When does a star of 1 + 30 relativistic bosons with masses 1 and 2 collapse?

In the 3D continuum, H = Σ √(pᵢ² + mᵢ²) − GΣ mᵢmⱼ/rᵢⱼ, with ħ = c = 1. The bosons are 1 of mass 1 (A) and 30 of mass 2 (B). Bound G*, the coupling beyond which H has no lower bound.

Final and intermediate bounds are rounded outwards (lower ones down, upper ones up), with each t rounded up. Gaps come from the printed bounds.

1. Sharing out the pairs. By Kato's inequality, √(p² + m²) ≥ |p| ≥ 2/(πr) about any point. Split each pair's attraction between its two ends, and call a particle's total its load. Then H ≥ 0 if G times every load is at most 2/π. In units of G, the strengths total 1740 for BB and 60 for AB.
Split evenly, each A carries (0.5·60) = 30 and B carries (1740 + 0.5·60)/30 = 59. So G* ≥ 2/(π·59) ≥ 0.01079.
If A takes 0.97 of AB, each A carries (0.97·60) = 58.2 and B carries (1740 + 0.03·60)/30 = 58.06. So G* ≥ 2/(π·58.2) ≥ 0.01093.

2. A collapsing state. √(p² + m²) ≤ |p| + m, and e^(−ar) has ⟨|p|⟩ = 8a/(3π). Clouds from e^(−ar) and e^(−br) have ⟨1/r₁₂⟩ = ab(a² + 3ab + b²)/(a + b)³, which is 5a/8 at a = b. Put A in e^(−λr) and B in e^(−2λr). The kinetic energy is at most the rest mass plus 488λ/(3π). The attraction is Gλ times 1740·5·2/8 + 60·2·(1² + 3·2 + 2²)/3³ ≥ 2223.8. If that wins, ⟨H⟩ → −∞ as λ grows, so G* ≤ 488/(3π·2223.8) ≤ 0.02329.

Result: 0.01093 ≤ G* ≤ 0.02329. Relative to the upper bound, 0.02329, the gaps are 53.7% (even split) and 53.1% (tuned split).

Below collapse, use √(p² + m²) ≥ t|p| + m√(1 − t²) with t ≥ πG·load/2, so that t|p| cancels each load. From above, ⟨√(p² + m²)⟩ ≤ √(⟨p²⟩ + m²). At G = 0.008, t = 0.732, 0.730 puts the lowest energy above √(1 − 0.732²) + 60·√(1 − 0.730²) ≥ 41.68. Step 2's state at λ = 0.3 puts it below √(0.3² + 1²) + 30·√(0.6² + 2²) − 0.008·0.3·2223.8 ≤ 58.35, against the rest mass 61.

Second case. The bosons are 1 of mass 1 (A) and 30 of mass 6 (B).

1. Sharing out the pairs. In units of G, the strengths total 15660 for BB and 180 for AB.
Split evenly, each A carries (0.5·180) = 90 and B carries (15660 + 0.5·180)/30 = 525. So G* ≥ 2/(π·525) ≥ 0.001212.
If A takes all of AB, each A carries 180 and B carries (15660)/30 = 522. So G* ≥ 2/(π·522) ≥ 0.001219.

2. A collapsing state. Put A in a state so wide that only its rest mass counts and B in e^(−λr). The kinetic energy is at most the rest mass plus 240λ/(3π). The attraction is Gλ times 15660·5·1/8 = 9787.5. If that wins, ⟨H⟩ → −∞ as λ grows, so G* ≤ 240/(3π·9787.5) ≤ 0.002602.

Result: 0.001219 ≤ G* ≤ 0.002602. Relative to the upper bound, 0.002602, the gaps are 53.4% (even split) and 53.2% (tuned split).

At G = 0.0009, t = 0.255, 0.738 puts the lowest energy above √(1 − 0.255²) + 180·√(1 − 0.738²) ≥ 122.43. Step 2's state at λ = 1.8 puts it below 1 + 30·√(1.8² + 6²) − 0.0009·1.8·9787.5 ≤ 173.07, against the rest mass 181.

Third case. The bosons are 1 of mass 3 (A) and 30 of mass 10 (B).

1. Sharing out the pairs. In units of G, the strengths total 43500 for BB and 900 for AB.
Split evenly, each A carries (0.5·900) = 450 and B carries (43500 + 0.5·900)/30 = 1465. So G* ≥ 2/(π·1465) ≥ 0.0004345.
If A takes all of AB, each A carries 900 and B carries (43500)/30 = 1450. So G* ≥ 2/(π·1450) ≥ 0.0004390.

2. A collapsing state. Put A in a state so wide that only its rest mass counts and B in e^(−λr). The kinetic energy is at most the rest mass plus 240λ/(3π). The attraction is Gλ times 43500·5·1/8 ≥ 27187. If that wins, ⟨H⟩ → −∞ as λ grows, so G* ≤ 240/(3π·27187) ≤ 0.0009367.

Result: 0.0004390 ≤ G* ≤ 0.0009367. Relative to the upper bound, 0.0009367, the gaps are 53.6% (even split) and 53.1% (tuned split).

At G = 0.0003, t = 0.425, 0.684 puts the lowest energy above 3·√(1 − 0.425²) + 300·√(1 − 0.684²) ≥ 221.5. Step 2's state at λ = 2.8 puts it below 3 + 30·√(2.8² + 10²) − 0.0003·2.8·27187 ≤ 291.8, against the rest mass 303.